Which solvable potential comes closest to a charge screened by a Gaussian cloud?

In the continuum in three dimensions, H = −½∇² + V(r) in atomic units, with V(r) = −erfc(0.1r)/r. With n radial nodes, bound the levels (n = 0, ℓ = 0), (n = 0, ℓ = 1) and (n = 1, ℓ = 0) by pointwise comparison with solvable potentials. Errors, in brackets, are relative to the binding energy.

Bounds are rounded outwards (lower ones down, upper ones up). Errors and the gap come from the printed numbers.

Let U be V plus the centrifugal term. If U − W ≥ c everywhere, min–max puts each level above c plus W's level, and U − W ≤ c puts it below. Each c is proved in interval arithmetic, for rounded parameters. Only some of the forms tried are listed. On each side the last is the best, leaving aside any that barely improves on a simpler one. Errors are measured from the middle of the node count's interval.

For n = 0, ℓ = 0, U = −erfc(0.1r)/r, and a validated node count gives −0.388270 < E < −0.388269.
- The Coulomb form, W = ½[s(s − 1)/r² − b/r], has the level ½[−b²/(2n + 2s)²]. With s = 1 and b = 2: W = −1/r and U − W ≥ 0, tightest at r = ∞. Adding ½[−(2/2)²] ≈ −0.5000 gives E ≥ −0.500 (29%).
- Kratzer, with s = 0.95 and b = 1.79: W = −0.02375/r² − 0.895/r and U − W ≥ −0.0033, tightest at r ≈ 0.45 and ∞. Adding ½[−(1.79/1.9)²] ≈ −0.4438 gives E ≥ −0.448 (15%).
- The Eckart form, W = ½[s(s − 1)α²/sinh²(αr) − bα coth(αr)], has the level ½[−b²/(2n + 2s)² − α²(n + s)²] if b > 2α(n + s)². With α = 0.13, s = 1 and b = 2.01: W = −0.13065 coth(0.13r) and U − W ≥ 0.12311, tightest at r ≈ 1.0. Adding ½[−(2.01/2)² − 0.13²] ≈ −0.51346 gives E ≥ −0.3904 (0.55%).
- Coulomb, with s = 1 and b = 2: W = −1/r and U − W ≤ 0.11284, tightest at r = 0. Adding ½[−(2/2)²] ≈ −0.50000 gives E ≤ −0.3871 (0.30%).
- Eckart, with α = 0.066, s = 1 and b = 2: W = −0.066 coth(0.066r) and U − W ≤ 0.114253, tightest at r ≈ 2.0. Adding ½[−(2/2)² − 0.066²] ≈ −0.502178 gives E ≤ −0.38792 (0.090%).
- From above, the search found no gain from moving s away from 1 in the Coulomb form.
The gap is 0.64%. This is how far the two best curves lie from U:
r | 0.28 | 0.67 | 1.3 | 2.4 | 3.8
probability inside r | 2% | 15% | 48% | 86% | 98%
Eckart, below | 0.00914 | 0.00081 | 0.00029 | 0.00318 | 0.00701
Eckart, above | 0.00104 | 0.00061 | 0.00016 | 0.00007 | 0.00112

For n = 0, ℓ = 1, U = −erfc(0.1r)/r + 1/r², and a validated node count gives −0.022880 < E < −0.022879.
- Eckart, with α = 0.15, s = 2 and b = 2.11: W = 0.0225/sinh²(0.15r) − 0.15825 coth(0.15r) and U − W ≥ 0.15825, tightest at r ≈ 3.3 and ∞. Adding ½[−(2.11/4)² − 0.3²] ≈ −0.18413 gives E ≥ −0.0259 (13%).
- Coulomb, with s = 2 and b = 1.9: W = 1/r² − 0.95/r and U − W ≤ 0.09464, tightest at r ≈ 4.2. Adding ½[−(1.9/4)²] ≈ −0.11281 gives E ≤ −0.0181 (21%).
- Eckart, with α = 0.13, s = 2.04 and b = 2.15: W = 0.01792752/sinh²(0.13r) − 0.13975 coth(0.13r) and U − W ≤ 0.151712, tightest at r ≈ 2.3 and 6.0. Adding ½[−(2.15/4.08)² − 0.2652²] ≈ −0.174009 gives E ≤ −0.02229 (2.6%).

For n = 1, ℓ = 0, U = −erfc(0.1r)/r, and a validated node count gives −0.02654 < E < −0.02653.
- Eckart, with α = 0.14, s = 1 and b = 2.11: W = −0.1477 coth(0.14r) and U − W ≥ 0.1477, tightest at r ≈ 3.7 and ∞. Adding ½[−(2.11/4)² − 0.28²] ≈ −0.17833 gives E ≥ −0.0307 (16%).
- Coulomb, with s = 1 and b = 1.9: W = −0.95/r and U − W ≤ 0.09464, tightest at r ≈ 4.2. Adding ½[−(1.9/4)²] ≈ −0.11281 gives E ≤ −0.0181 (32%).
- Eckart, with α = 0.12, s = 1.01 and b = 2.03: W = 0.00007272/sinh²(0.12r) − 0.1218 coth(0.12r) and U − W ≤ 0.1315, tightest at r ≈ 7.1. Adding ½[−(2.03/4.02)² − 0.2412²] ≈ −0.15659 gives E ≤ −0.0250 (5.8%).

By these comparisons, the step from (n = 1, ℓ = 0) up to (n = 0, ℓ = 1) is between −0.0009 and 0.0085, which leaves their order open.